Casimir bounds for Cr₁₀ as a 10-site fragment of the face-centred cubic lattice

All 10 sites are Cr³⁺ (s = 3/2). H = Σ J Sᵢ·Sⱼ over 13 bonds (model values, cm⁻¹):
J = 16 on 1–2, 1–3, 1–4, 2–4, 2–7, 2–9, 3–4, 3–8, 3–10, 4–5, 4–6, 7–9, 8–10
Bound E₀, the lowest of its 1,048,576 energies, by splitting H into solvable pieces.

Bounds are rounded outwards (lower ones down, upper ones up). Gaps, the slack and its shares come from the printed numbers.

If H is a sum of pieces, E₀ is at least the sum of their lowest eigenvalues. S(A) sums the spins on the sites A, so S(A)² = Σ s(s+1) + 2Σ Sᵢ·Sⱼ. Two such spins of sizes a and b, coupled to c (written a ⊗ b → c), have S(A)·S(B) = [c(c+1) − a(a+1) − b(b+1)]/2. Images are under the 16 symmetries generated by (8 10), (2 3)(7 8)(9 10) and (5 6).

Minimizing each bond, E₀ ≥ −13×16×(3/2)×(3/2 + 1) = −780. That would need S₄·S(1,2,3,5,6) = −5×3.75 = −18.75, below its minimum −12.75.

A star is a site with some of its neighbours. A linear program shares the couplings among stars:
  16 S₄·S(1,2,3,5,6) ≥ −16×(3/2)×(15/2 + 1) = −204
  8 S₂·S(1,7,9) ≥ −8×(3/2)×(9/2 + 1) = −66; likewise S₃·S(1,8,10)
  8 S₁·S(2,3) ≥ −8×(3/2)×(3 + 1) = −48
  8 S₇·S(2,9) ≥ −8×(3/2)×(3 + 1) = −48; likewise S₈·S(3,10), S₉·S(2,7) and S₁₀·S(3,8)
Pairs in several pieces get their full J: 2×8 = 16 on 1–2, 2–7, 7–9 (and pairs equivalent by symmetry). So E₀ ≥ −204 − 2×66 − 48 − 4×48 = −576. No weights do better: ⟨Sᵢ·Sⱼ⟩ = −3 on 1–2, 1–3, 4–5, 4–6; −2.25 on 1–4, 2–4, 3–4; −2.625 on 2–7, 2–9, 3–8, 3–10; −3.375 on 7–9, 8–10 obeys all such inequalities at this energy. But it makes S(2,7,9)² = 11.25 + 2×(−2×2.625 − 3.375) = −6, below its minimum 0.75.

Adding triangles:
  8 S₄·S(2,5,6) ≥ −8×(3/2)×(9/2 + 1) = −66; likewise S₄·S(3,5,6)
  8 S₁·S(2,3) ≥ −8×(3/2)×(3 + 1) = −48
  4 S(1,2,4)² ≥ 4×(1/2)×(3/2) = 3; likewise S(1,3,4)²
  8 S(2,7,9)² ≥ 8×(1/2)×(3/2) = 6; likewise S(3,8,10)²
Pairs in several pieces get their full J: 2×8 = 16 on 1–2, 1–4, 2–4, 4–5 (and pairs equivalent by symmetry). Subtract the squares' s(s+1) terms, 72×3.75 = 270. So E₀ ≥ −2×66 − 48 + 2×3 + 2×6 − 270 = −432. Bicliques such as S(1,4)·S(2,3) gain nothing.

S(A)², S(B)² and S(A)·S(B) commute, so mixed pieces are solvable too, bonded or not:
  16 S₂·S(1,4,7,9) + 3.2 S(1,4,7,9)² is least at 3/2 ⊗ 3 → 3/2: 16×(−6) + 3.2×12 = −57.6 [2 images]
  −6.4 S(1,4)·S(7,9) + 0.8 S(1,4)² + 4.8 S(7,9)² is least at 3 ⊗ 2 → 5: −6.4×6 + 0.8×12 + 4.8×6 = 0 [2 images]
  16 S₄·S(5,6) ≥ −16×(3/2)×(3 + 1) = −96
Pairs in several pieces get their full J: 2×6.4 + 2×1.6 = 16 on 1–4; 6.4 − 6.4 = 0 on 1–7, 4–7; 9.6 + 6.4 = 16 on 7–9 (and pairs equivalent by symmetry). Subtract the squares' s(s+1) terms, 48×3.75 = 180. So E₀ ≥ −2×57.6 − 96 − 180 = −391.2.

Any state's mean energy bounds E₀ from above. A collinear state with 2, 3, 5, 6 down frustrates 1–4, 7–9, 8–10 and gives −10×36 + 3×36 = −252. In a coupled state Sᵢ acts as gᵢS(A) (projection theorem), with g = 1 at first. Joining A to B adds the energy K times the product S(A)·S(B), where K = Σ J gᵢgⱼ over the bonds between them:
  Align S(2,3) to 3: g = 1/2.
  Align S(5,6) to 3: g = 1/2.
  S₇ with S₉, 3/2 ⊗ 3/2 → 1: product (2 − 3.75 − 3.75)/2 = −2.75, K = 16, energy −44; g scales by 1/2 and 1/2.
  S₈ with S₁₀, 3/2 ⊗ 3/2 → 1: product (2 − 3.75 − 3.75)/2 = −2.75, K = 16, energy −44; g scales by 1/2 and 1/2.
  S₁ with S(2,3), 3/2 ⊗ 3 → 3/2: product (3.75 − 3.75 − 12)/2 = −6, K = 2×16×(1/2) = 16, energy −96; g scales by (3.75 − 6)/3.75 = −3/5 and 8/5.
  S(1,2,3) with S(5,6), 3/2 ⊗ 3 → 9/2: product (24.75 − 3.75 − 12)/2 = 4.5, K = 0, energy 0; g scales by (3.75 + 4.5)/24.75 = 1/3 and 2/3.
  S(7,9) with S(8,10), 1 ⊗ 1 → 2: product (6 − 2 − 2)/2 = 1, K = 0, energy 0; g scales by 1/2 and 1/2.
  S₄ with S(7,8,9,10), 3/2 ⊗ 2 → 7/2: product (15.75 − 3.75 − 6)/2 = 3, K = 0, energy 0; g scales by (3.75 + 3)/15.75 = 3/7 and 4/7.
  S(1,2,3,5,6) with S(4,7,8,9,10), 9/2 ⊗ 7/2 → 1: product (2 − 24.75 − 15.75)/2 = −19.25, K = 16×(−1/5)×(3/7) + 2×16×(4/15)×(3/7) + 4×16×(1/7)×(4/15) + 2×16×(1/3)×(3/7) = 976/105, energy −2684/15.
So E₀ ≤ −2×44 − 96 − 2684/15 = −5444/15, with S = 1.

method | certified E₀ | relative gap to −373.98
13 bonds | ≥ −780.00 | 109%
+ 56 stars | ≥ −576.00 | 54%
+ 4 triangles | ≥ −432.00 | 16%
+ 1 biclique | ≥ −432.00 | 16%
5 pieces as above | ≥ −391.20 | 4.6%
best mixed pieces found (0.2 s) | ≥ −389.94 | 4.3%
SDP, ⟨O†O⟩ ≥ 0 for O linear in the spins (15 moments, <0.1 s) | ≥ −480.01 | 28%
SDP, O quadratic (216 moments, 0.1 s) | ≥ −376.45 | 0.66%
collinear | ≤ −252.00 | 33%
coupled | ≤ −362.93 | 3.0%
matrix-product state (34 multiplets kept, S = 1, 1 s) | ≤ −373.98 | 0

Uncertified ⟨Sᵢ·Sⱼ⟩, averaged over images, in the matrix-product state (coupled state in brackets): −2.89 (−3.00) on 1–2, 1.88 (1.65) on 1–4, −2.13 (−2.20) on 2–4, −1.02 (−0.73) on 2–7, −2.83 (−2.75) on 4–5, −2.75 (−2.75) on 7–9. The last split's slack, −373.98 + 391.2 = 17.22, divides among its pieces by how far their means in that state (from unrounded correlations) exceed their minima:
piece | mean | minimum | share with images
16 S₂·S(1,4,7,9) + 3.2 S(1,4,7,9)² | −52.6 | −57.6 | 58%
16 S₄·S(5,6) | −90.45 | −96 | 32%
−6.4 S(1,4)·S(7,9) + 0.8 S(1,4)² + 4.8 S(7,9)² | 0.82 | 0 | 10%